Second-order bounds on the double occupancy of C4 in boratabenzene

Boratabenzene, C₅H₆B⁻, is the planar ring BH–CH–CH–CH–CH–CH, numbered 1 to 6 in that order. The ring atoms lie on a circle in the yz plane, with z pointing from its centre to B1 and numbers increasing from +z towards +y, and outside bonds are radial. Its bonds, and their symmetric copies, are B1–C2 = 1.52, C2–C3 = 1.40, C3–C4 = 1.41, B–H = 1.19 and C–H = 1.09 Å. Ĥ is the Coulomb Hamiltonian of 6 π electrons (36 more are frozen) in 6 orbitals: π₁² π₂² π₃² of Hartree–Fock (RHF) in cc-pVDZ, and the 3 virtual π combinations closest to the STO-3G space. Its rounded integrals define a finite-basis problem, not the continuum one. Energies are in Eh, with totals counted from E(RHF) = −217.524 Eh. The Fock levels are π₁ −0.270 (28% on C4), π₂ −0.132 (26% each on C3 and C5), π₃ −0.067 (32% on C4), π₄ 0.456 (26% each on C2 and C6), π₅ 0.481 (41% on B1) and π₆ 0.682 (29% on B1). Percentages are uncertified weights of orbitals on atoms and, below, of vectors in excitations i → a of the RHF determinant (only the largest are listed).

ψ is the lowest of 95 ¹A₁ states (in C₂v), and A is the double occupancy of C4, n↑n↓ in its atomic π orbital. Operators are projected on these states. Atomic orbitals are the valence STO-3G functions, projected on the active orbitals and Löwdin-orthogonalized. Enclose ⟨A⟩ in ψ with a width quadratic in the error of the trial states φ: the normalized Møller–Plesset wavefunctions through a given order. A sharp floor under the second level may be used. Bounds are rounded outwards. Widths are taken from the printed bounds; other table entries, intermediate steps and diagnostics use unrounded values.

As exceptions, shares of the width and ratios quoted in the text come from the printed numbers. The bound s on the sine of φ's angle to ψ is rounded up.

On the ¹A₁ states, verified factorizations give A₋ = 0 ≤ A ≤ A₊ = 1. The second ¹A₁ level (71% π₃ → π₅), rounded down, is β = 0.278. A verified Cholesky factorization of Ĥ − β plus a rank-one term proves that only ψ lies below it (this step needs the whole matrix, and is not timed below). Let E and a be the means in φ, r = (Ĥ − E)φ, σ = ‖r‖ and f = (A − a)φ. By Temple and Eckart, the sine of φ's angle to ψ is at most s = σ/√(σ² + (β − E)²).

For x ⊥ φ, subtracting [Ĥ, |x⟩⟨φ| − |φ⟩⟨x|] from A leaves ⟨A⟩ unchanged since ψ is an eigenstate (the hypervirial theorem). In φ, the mean becomes a′ = a − 2⟨r, x⟩ and the spread ρ = ‖f − Kx‖, where K is Ĥ − E projected off φ. Splitting ψ along and across φ then puts ⟨A⟩ between a′ ∓ 2sρ + s²(A∓ − a′ ∓ 2σ‖x‖), and solving Kx ≈ f removes the term linear in s.

Order 4 has E = −0.0531 and σ = 0.01291, so s = 0.01291/√(0.01291² + 0.3311²) ≈ 0.0390. It has a = 0.28997, ‖f‖ = 0.4537 and ⟨r, f⟩ = 0.00165. On f, K has mean 0.56574 and root mean square 0.60099, so the best multiple is x = (0.56574/0.60099²) f = 1.57 f, with ρ = 0.4537×√(1 − (0.56574/0.60099)²) ≈ 0.153. With x minimizing ρ among m vectors f, Kf, …:
m | ms | ρ | ‖x‖ | a′ | 2sρ | lower | upper
0 | – | 0.454 | 0 | 0.28997 | 0.0354 | 0.254 | 0.327
1 | 0.7 | 0.153 | 0.711 | 0.28478 | 0.0119 | 0.272 | 0.298
2 | 2 | 0.0621 | 0.875 | 0.28351 | 0.00484 | 0.278 | 0.290
4 | 4 | 0.0146 | 0.938 | 0.28269 | 0.00114 | 0.2810 | 0.2850
8 | 6 | 0.000696 | 0.945 | 0.28254 | 5.42×10⁻⁵ | 0.2820 | 0.2838
16 | 9 | 1.16×10⁻⁶ | 0.945 | 0.28254 | 9.04×10⁻⁸ | 0.2820 | 0.2837

At m = 8 the bounds are 0.28254 − 5.42×10⁻⁵ − 0.00152×(0.283 + 0.024) and 0.28254 + 5.42×10⁻⁵ + 0.00152×(0.717 + 0.024). The two terms in ρ are then 6.0% of the width, against 97% at m = 0. The last x is 48% π₃ → π₅, 19% π₁ → π₅ and 7.0% π₃ → π₆, and its largest contributions to a′ − a are −0.0017 (π₃ → π₅), −0.0011 (π₂ π₃ → π₄ π₅) and −0.00077 (π₁ π₃ → π₅²).

Diagonalization gives 0.282509, from which these errors are counted. Each row uses the first m within 15% of its best width, and the last column divides its width by 0.0751, the distance from RHF's 0.3576 to the uncertified true 0.2825 (A₋ or A₊ marks a bound no better than that):
φ | dimension | σ | s | error of a | of the last a′ | width at m = 0 | m used | lower | upper | relative width
RHF | 1 | 0.206 | 0.596 | 0.075 | −0.0047 | 1.0 | 4 | A₋ | 0.74 | 9.9
order 1 | 31 | 0.0850 | 0.256 | 0.043 | 0.00061 | 0.55 | 8 | 0.252 | 0.342 | 1.2
order 2 | 89 | 0.0434 | 0.132 | 0.025 | 0.00035 | 0.26 | 8 | 0.276 | 0.297 | 0.28
order 3 | 95 | 0.0235 | 0.0711 | 0.014 | 0.00011 | 0.15 | 8 | 0.2808 | 0.2866 | 0.077
order 4 | 95 | 0.0129 | 0.0390 | 0.0075 | 3.1×10⁻⁵ | 0.073 | 8 | 0.2820 | 0.2838 | 0.024
order 6 | 95 | 0.00383 | 0.0116 | 0.0020 | 2.2×10⁻⁶ | 0.022 | 16 | 0.28247 | 0.28261 | 0.0019
order 8 | 95 | 0.00105 | 0.00318 | 0.00042 | 1.6×10⁻⁷ | 0.0058 | 16 | 0.282506 | 0.282517 | 0.00015

From order 1 to order 8, s falls 81-fold, the plain width 95-fold and the corrected one 8200-fold. The RHF value, 0.3576268, is first excluded by order 1, and order 8 proves that correlation in this space lowers ⟨A⟩ by 0.075109 to 0.075121.